Rabi-coupled bosons on the fluorite lattice at filling 1

Each site of the infinite fluorite lattice (fcc A sites, bonded to B sites in all the tetrahedral holes) holds any number of bosons a and b, with n = n_a + n_b. An A site (1/3 of all) has 8 neighbours, and a B site has 4 neighbours.
H = −Σ_⟨ij⟩ K_ij + Σ u_i, with K_ij = a_i†a_j + b_i†b_j + h.c. and u = 15n_a(n_a − 1) + 15n_b(n_b − 1) + 90n_a n_b − 5(a†b + b†a).
Bound e, the lowest energy per site at mean density ⟨n⟩ = 1.

Bounds and percentage ranges are rounded outwards (lower ends down, upper ends up). Gaps and other percentages come from the printed numbers.

Anderson's bound writes H as a sum of overlapping cluster Hamiltonians h, each at least its lowest level. A chemical potential handles the density: replacing u by v = u − 15n shifts e by −15. Each h conserves N = Σ n, so small N can be diagonalized (levels at or near the minimum are rounded down, to certified floors). For the tail of large N, h is bounded by a sum of one-site floors, since ±K_ij ≤ n_i + n_j, and minimizing over the composition, with a†b + b†a ≤ n, gives u ≥ 15n² − 20n.
A bond, from A to B, has h = −K₁₂ + (1/8)v₁ + ¼v₂. For N = 0…3 the lowest levels are 0, −5.351, −7.9243, −6.217. For whole n the floor is 1.875n² − 5.375n ≥ 2n − 7.25 on A and 3.75n² − 9.75n ≥ 2n − 8.5 on B, so h ≥ 2N − 15.75, which is at least −7.75 from N = 4 on. So e ≥ 15 + 8/3 × (−7.9243) ≥ −6.132.

Trial states bound e from above. The best Gutzwiller product of one-site states that was found has n = 1. On-site energy −5 and hopping 0 give e ≤ −5.000. Products of clusters of 2 and 1 sites, holding 1/8 of the bonds, give −5.027. Those of 3 sites, holding 1/4 of the bonds, give −5.054. A pair gas starts from n = 1 everywhere, each site in its lowest state, with energy −5. Exciting a bond to the normalized first-order correction to its two sites costs Δ = 42.74, with matrix element τ = 1.873. Let ψ be the square root of a distribution that excites disjoint bonds with weight y² each, y = 0.043. As ψ ≥ 0 and no off-diagonal element of H is positive, other hops can be dropped, and a bond that is excited with probability w adds at most w(Δ − 2τ/y). The monomer–dimer recursion gives w ≥ 0.001812. With 8/3 bonds per site that adds at most −0.214, so e ≤ −5.214.

In the table, a cluster's bonds first have equal weights within a class, each with its share of its ends. Then each u, n and bond gets its own weight. The chemical potential is optimized for every entry. Sectors up to the listed N are certified one by one, on symmetric states, which hold the lowest level by Perron–Frobenius. Gaps from the reweighted bounds to −5.214 are relative to T = 0.421, the size of the retained hopping energy in the pair gas.
clusters | sites | N ≤ | states in the largest sector | e ≥ (equal) | e ≥ (reweighted) | gap | seconds
bonds | 2 | 18 | 1330 | −6.132 | −6.132 | 218% | 0.2
pairs of adjacent bonds | 3, 3 | 7 | 416 | −5.798 | −5.708 | 117% | 0.4
4-rings | 4 | 8 | 1859 | −5.611 | −5.611 | 94% | 0.2

At the optimum the 4-site cluster has N = 4. Thus −5.611 ≤ e ≤ −5.214, and the Gutzwiller bound is too high by 50% to 146% of T.

With the hopping scaled by s, using reweighted 4-rings:
s | e ≥ | Gutzwiller e ≤
1/4 | −5.037 | −5.000
1/2 | −5.149 | −5.000
3/4 | −5.339 | −5.000
5/4 | −5.972 | −5.000
3/2 | −6.425 | −5.036
2 | −7.609 | −5.731
As e is concave in s, the true hopping energy at s = 1 is at least (−7.609 + 5.214)/1 = −2.395 and at most (−5.214 + 5.037)/0.75 = −0.236.